Ground-state bootstrap of a ring of quartic oscillators with one diagonal

On the whole of ℝ⁴, with ħ = 1, H = ½(p_x² + p_y² + p_z² + p_w²) + V and
  V = (x² + y² + z² + w²) + (x⁴ + y⁴ + z⁴ + w⁴) + 2[(x − w)² + (x − y)² + (x − z)² + (y − z)² + (z − w)²].
Bound the ground energy E₀ on both sides.

Bounds, including derived ones, are rounded outwards (lower ones down, upper ones up). Widths, growth factors and percentages come from the printed numbers, and keep two significant digits.

Expanded, V = x⁴ + y⁴ + z⁴ + w⁴ + 7x² − 4xy − 4xz − 4xw + 5y² − 4yz + 7z² − 4zw + 5w². The ground state is invariant under (x, y, z, w) → (−x, −y, −z, −w), (y, w) → (w, y) and (x, z) → (z, x). The partial derivatives of V are
  V_x = 4x³ + 14x − 4y − 4z − 4w
  V_y = 4y³ − 4x + 10y − 4z
  V_z = 4z³ − 4x − 4y + 14z − 4w
  V_w = 4w³ − 4x − 4z + 10w
Stationarity, ⟨[H, O]⟩ = 0, gives
  O = xp_x: ⟨p_x²⟩ = 4⟨x⁴⟩ + 14⟨x²⟩ − 4⟨xy⟩ − 4⟨xz⟩ − 4⟨xw⟩
  O = yp_y: ⟨p_y²⟩ = 4⟨y⁴⟩ − 4⟨xy⟩ + 10⟨y²⟩ − 4⟨yz⟩
  O = xp_y − yp_x: −4⟨x³y⟩ + 4⟨xy³⟩ − 4⟨x²⟩ − 4⟨xy⟩ − 4⟨xz⟩ + 4⟨y²⟩ + 4⟨yz⟩ + 4⟨yw⟩ = 0
  O = xp_w − wp_x: −4⟨x³w⟩ + 4⟨xw³⟩ − 4⟨x²⟩ − 4⟨xz⟩ − 4⟨xw⟩ + 4⟨yw⟩ + 4⟨zw⟩ + 4⟨w²⟩ = 0
  O = yp_z − zp_y: −4⟨y³z⟩ + 4⟨yz³⟩ − 4⟨xy⟩ + 4⟨xz⟩ − 4⟨y²⟩ + 4⟨yz⟩ − 4⟨yw⟩ + 4⟨z²⟩ = 0
  O = zp_w − wp_z: −4⟨z³w⟩ + 4⟨zw³⟩ − 4⟨xz⟩ + 4⟨xw⟩ + 4⟨yw⟩ − 4⟨z²⟩ − 4⟨zw⟩ + 4⟨w²⟩ = 0
So E₀ = ⟨ε⟩, with ε = 3x⁴ + 3y⁴ + 3z⁴ + 3w⁴ + 14x² − 8xy − 8xz − 8xw + 10y² − 8yz + 14z² − 8zw + 10w².

Every state has ⟨O†O⟩ ≥ 0, and the ground state also has ⟨O†[H, O]⟩ ≥ 0, as O cannot lower its energy. For O = ∂_x + W, with a polynomial W, these are ⟨P⟩ ≥ 0 and ⟨N⟩ ≥ 0, where
  P = xV_x + W² − W_x, N = ½V_xx − 2WV_x + 0.5|∇W|², and likewise in the other variables.

From below:
  O = ∂_x + 3.6x − 0.67y − 0.67z − 0.67w: P₁ = 4x⁴ + 26.96x² − 8.824xy − 8.824xz − 8.824xw + 0.4489y² + 0.8978yz + 0.8978yw + 0.4489z² + 0.8978zw + 0.4489w² − 3.6
  O = ∂_y − 0.67x + 3.1y − 0.67z − 0.14w: P₂ = 4y⁴ + 0.4489x² − 8.154xy + 0.8978xz + 0.1876xw + 19.61y² − 8.154yz − 0.868yw + 0.4489z² + 0.1876zw + 0.0196w² − 3.1
  O = ∂_z − 0.67x − 0.67y + 3.6z − 0.67w: P₃ = 4z⁴ + 0.4489x² + 0.8978xy − 8.824xz + 0.8978xw + 0.4489y² − 8.824yz + 0.8978yw + 26.96z² − 8.824zw + 0.4489w² − 3.6
  O = ∂_w − 0.67x − 0.14y − 0.67z + 3.1w: P₄ = 4w⁴ + 0.4489x² + 0.1876xy + 0.8978xz − 8.154xw + 0.0196y² + 0.1876yz − 0.868yw + 0.4489z² − 8.154zw + 19.61w² − 3.1
  ε − 0.5P₁ − 0.5P₂ − 0.5P₃ − 0.5P₄ = x⁴ + y⁴ + z⁴ + w⁴ − 0.15335x² − 0.0537xy − 0.0738xz − 0.0537xw − 0.2637y² − 0.0537yz − 0.0298yw − 0.15335z² − 0.0537zw − 0.2637w² + 6.7
This is 6.61 plus a sum of squares, whose exact Gram matrix has size 11.
Hence E₀ ≥ 6.61.

From above:
  O = ∂_x + 4.12x + 0.059y − 0.102z + 0.059w: N₅ = −32.96x⁴ − 0.472x³y + 0.816x³z − 0.472x³w − 109.36x² + 31.308xy + 35.816xz + 31.308xw + 0.472y² − 0.344yz + 0.944yw − 0.816z² − 0.344zw + 0.472w² + 15.495883
  O = ∂_y + 0.059x + 3.63y + 0.059z + 0.177w: N₆ = −0.472xy³ − 29.04y⁴ − 0.472y³z − 1.416y³w + 0.472x² + 27.86xy + 0.944xz + 1.416xw − 66.6y² + 27.86yz − 3.54yw + 0.472z² + 1.416zw + 11.6075955
  O = ∂_z − 0.102x + 0.059y + 4.12z + 0.059w: N₇ = 0.816xz³ − 0.472yz³ − 32.96z⁴ − 0.472z³w − 0.816x² − 0.344xy + 35.816xz − 0.344xw + 0.472y² + 31.308yz + 0.944yw − 109.36z² + 31.308zw + 0.472w² + 15.495883
  O = ∂_w + 0.059x + 0.177y + 0.059z + 3.63w: N₈ = −0.472xw³ − 1.416yw³ − 0.472zw³ − 29.04w⁴ + 0.472x² + 1.416xy + 0.944xz + 27.86xw + 1.416yz − 3.54yw + 0.472z² + 27.86zw − 66.6w² + 11.6075955
  −ε − 0.13N₅ − 0.15N₆ − 0.13N₇ − 0.15N₈ = 1.2848x⁴ + 0.06136x³y − 0.10608x³z + 0.06136x³w + 0.0708xy³ − 0.10608xz³ + 0.0708xw³ + 1.356y⁴ + 0.0708y³z + 0.2124y³w + 0.06136yz³ + 0.2124yw³ + 1.2848z⁴ + 0.06136z³w + 0.0708zw³ + 1.356w⁴ + 0.18128x² − 0.41672xy − 1.59536xz − 0.41672xw − 0.13272y² − 0.41672yz + 0.81656yw + 0.18128z² − 0.41672zw − 0.13272w² − 7.51120823
This is −7.88 plus a sum of squares, whose exact Gram blocks have sizes 11 and 2.
Hence E₀ ≤ 7.88.

Give weight 1 to x, y, z and w and weight 2 to each momentum. Both conditions, for all O up to a total weight, and stationarity, for products of two such O, form a semidefinite program in the moments. Its least and greatest ⟨H⟩ bound E₀, and its duals are checked exactly. The width between the bounds is relative to the zero-point energy, E₀ − min V ≈ 6.87.

constraints | free moments | lower | upper | width | seconds
⟨V⟩ with position moments only | 19 | 0 | none | — | 0.06
weight 2, without ⟨O†[H, O]⟩ ≥ 0 | 18 | 6.65 | none | — | 0.07
weight 2 (19 operators) | 18 | 6.65 | 7.16 | 0.074 | 0.1
weight 3 (55 operators) | 56 | 6.86872 | 6.8750 | 9.1×10⁻⁴ | 0.6
weight 4 (140 operators) | 138 | 6.86895816 | 6.8689675 | 1.4×10⁻⁶ | 6
weight 5 (316 operators) | 322 | 6.86895858 | 6.86895860 | 2.9×10⁻⁹ | 100

Trial states give E₀ ≤ 7.142 (Hartree product) and E₀ ≤ 6.86895859 (15 oscillator states a variable). The bootstrap's upper bound passes the first at weight 3.

With constraints left out at weight 3, each bound's distance from the opposite end of the best interval, [6.86895858, 6.86895859], grows by the factor in brackets:

restriction | lower | upper
momenta appear in no product | 6.8672 (×7.4) | 7.01 (×23)
no O above weight 2 mixes variables | 6.8665 (×10) | 6.882 (×2.2)
⟨O†[H, O]⟩ ≥ 0 only to weight 2, stationarity kept | 6.65 (×920) | 7.16 (×48)
no O of weight 3 acts on x or z | 6.776 (×390) | 6.99 (×20)
no O of weight 3 acts on y or w | 6.75 (×500) | 7.01 (×23)

The same constraints bound other means. The further columns are uncertified.

mean of | certified at weight 3 | a loose optimum at weight 2, without ⟨O†[H, O]⟩ ≥ 0 | Hartree product state
x² | [0.14820, 0.14889] | 0.16 | 0.13
y² | [0.16346, 0.16435] | 0.18 | 0.15
xy | [0.03548, 0.03611] | 0.047 | 0 within 10⁻⁴
yw | [0.01880, 0.01948] | 0.029 | 0 within 10⁻⁴
x⁴ | [0.0646, 0.0661] | 0.027 | 0.048
p_x² | [1.9092, 1.9116] | 1.82 | 1.97

The covariance of x and y is in [0.03548, 0.03611], so they are correlated. A Gaussian with variances 0.13, 0.15, 0.13 and 0.15 gives E₀ ≤ 7.147, above the best upper bound by 4.0% of the zero-point energy. The harmonic approximation min V + ½Σω, with min V ≈ 0 and ω ≈ 1.41, 3.16, 4.24, 4.24, gives 6.525, which is provably too low.